The magnetization curve of a spin-(1, ½) Heisenberg strip with two sites, one triangle and one square per cell

Each cell n ∈ ℤ has spins aₙ and bₙ of lengths 1 and ½ (ħ = 1), and

H = H₀ − h Sᶻ_total, with H₀ = Σₙ [aₙ·bₙ + bₙ·aₙ₊₁ + aₙ·aₙ₊₁ + bₙ·bₙ₊₂].

Bound M, the ground state's Sᶻ per cell, for h ≥ 0.

Bounds on energies, M and h are rounded outwards (lower ones down, upper ones up). Widths come from the printed bounds.

Let e(h) be the ground-state energy per cell. At h = 3.6, the translates of

K = 0.7 a₁·b₁ + 0.25 a₂·b₂ + 0.05 a₃·b₃ + 0.8 b₁·a₂ + 0.2 b₂·a₃ + 0.65 a₁·a₂ + 0.35 a₂·a₃ + b₁·b₃ − 1.2 aᶻ₁ − 1.9 aᶻ₂ − 0.5 aᶻ₃ − 2.35 bᶻ₁ − 0.4 bᶻ₂ − 0.85 bᶻ₃

add up to H. The lowest sectors of K begin at −3.433 for total Sᶻ = ½ (48 states), −3.717 for 3/2 (35), −3.768 for 5/2 (18) and −3.675 for 7/2 (6). So e(3.6) ≥ −3.768.

Below, L ≤ e comes in the same way from clusters of up to nine spins, with optimized weights. These are separate certificates, which are not printed, and L(3.6) = −3.645 improves on the bound from K. A matrix-product state with ⟨H₀⟩ ≤ ε and magnetization m (both rounded safely) gives e ≤ U = ε − hm, rounded up. Reversing all spins shows that M ≥ 0 for h > 0. A ground state at h is a trial state at h′, so (h′ − h)M ≤ U(h) − L(h′), and the best h′ on each side gives the last column. A cluster certificate proves M = 1.5 for h > 5.001.

h | ε | m | U | L | proved M
0 | −1.9818 | 0 | −1.9818 | −2.154 | within ±0.28
0.4 | −1.97 | 0.0584 | −1.9933 | −2.168 | 0 to 0.38
0.8 | −1.9101 | 0.1544 | −2.0336 | −2.22 | 0 to 0.47
1.2 | −1.7973 | 0.2675 | −2.1183 | −2.315 | 0 to 0.57
1.6 | −1.6382 | 0.3812 | −2.2481 | −2.44 | 0.06 to 0.66
2 | −1.4548 | 0.4836 | −2.422 | −2.594 | 0.16 to 0.75
2.4 | −1.2468 | 0.5766 | −2.6306 | −2.793 | 0.26 to 0.85
2.8 | −0.9116 | 0.7057 | −2.8875 | −3.032 | 0.37 to 0.95
3.2 | −0.5123 | 0.8385 | −3.1955 | −3.314 | 0.50 to 1.06
3.6 | 0.0953 | 1.0176 | −3.568 | −3.645 | 0.67 to 1.15
4 | 0.4898 | 1.1217 | −3.997 | −4.036 | 0.88 to 1.22
4.4 | 0.8548 | 1.2085 | −4.4626 | −4.485 | 1.06 to 1.32
4.8 | 1.4681 | 1.3414 | −4.9706 | −4.99001 | 1.21 to 1.45
5.2 | 2.25 | 1.5 | −5.55 | −5.55 | 1.5

The trial magnetization rises at every step of this grid until it saturates.

At h = 2.4, the rows 1.2 and 3.6 give (−2.315 + 2.6306)/1.2 ≤ M ≤ (−2.6306 + 3.645)/1.2. That interval depends on the cluster (a run of sites in the order a₁, b₁, a₂, …) as follows. The row a₁…b₃ beats the −3.768 of K on the same cluster, because K has simple weights in place of the optimal ones.

best of up to three clusters of each length, by the sum of both L | L(1.2) | L(3.6) | M(2.4) | width, as a part of saturation | time
b₁…b₃ | −2.95 | −3.887 | 0 to 1.05 | 70% | 0.04 s
a₁…b₃ | −2.538 | −3.734 | 0.07 to 0.92 | 57% | 0.2 s
a₁…a₄ | −2.463 | −3.682 | 0.13 to 0.88 | 50% | 0.4 s
a₁…b₄ | −2.46 | −3.67 | 0.14 to 0.87 | 49% | 0.9 s
first table (up to 9 spins) | −2.315 | −3.645 | 0.26 to 0.85 | 39% | 2 s

The rounded table can't prove an exactly flat plateau, but it limits how wide one can be. A state of magnetization M has ⟨H₀⟩ ≥ L + hM for every row of the first table. To be a ground state it must lie at or below every trial energy, which is possible only between the fields listed here for chosen values of M.

M | ⟨H₀⟩ ≥ | lowest h | highest h
0 | −2.154 | 0 | (−1.7973 + 2.154)/0.2675 ≤ 1.34
1/2 | −1.593 | (−1.593 + 1.9101)/(0.5 − 0.1544) ≥ 0.91 | (−0.5123 + 1.593)/(0.8385 − 0.5) ≤ 3.20
1 | −0.036 | (−0.036 + 0.9116)/(1 − 0.7057) ≥ 2.97 | (0.8548 + 0.036)/(1.2085 − 1) ≤ 4.28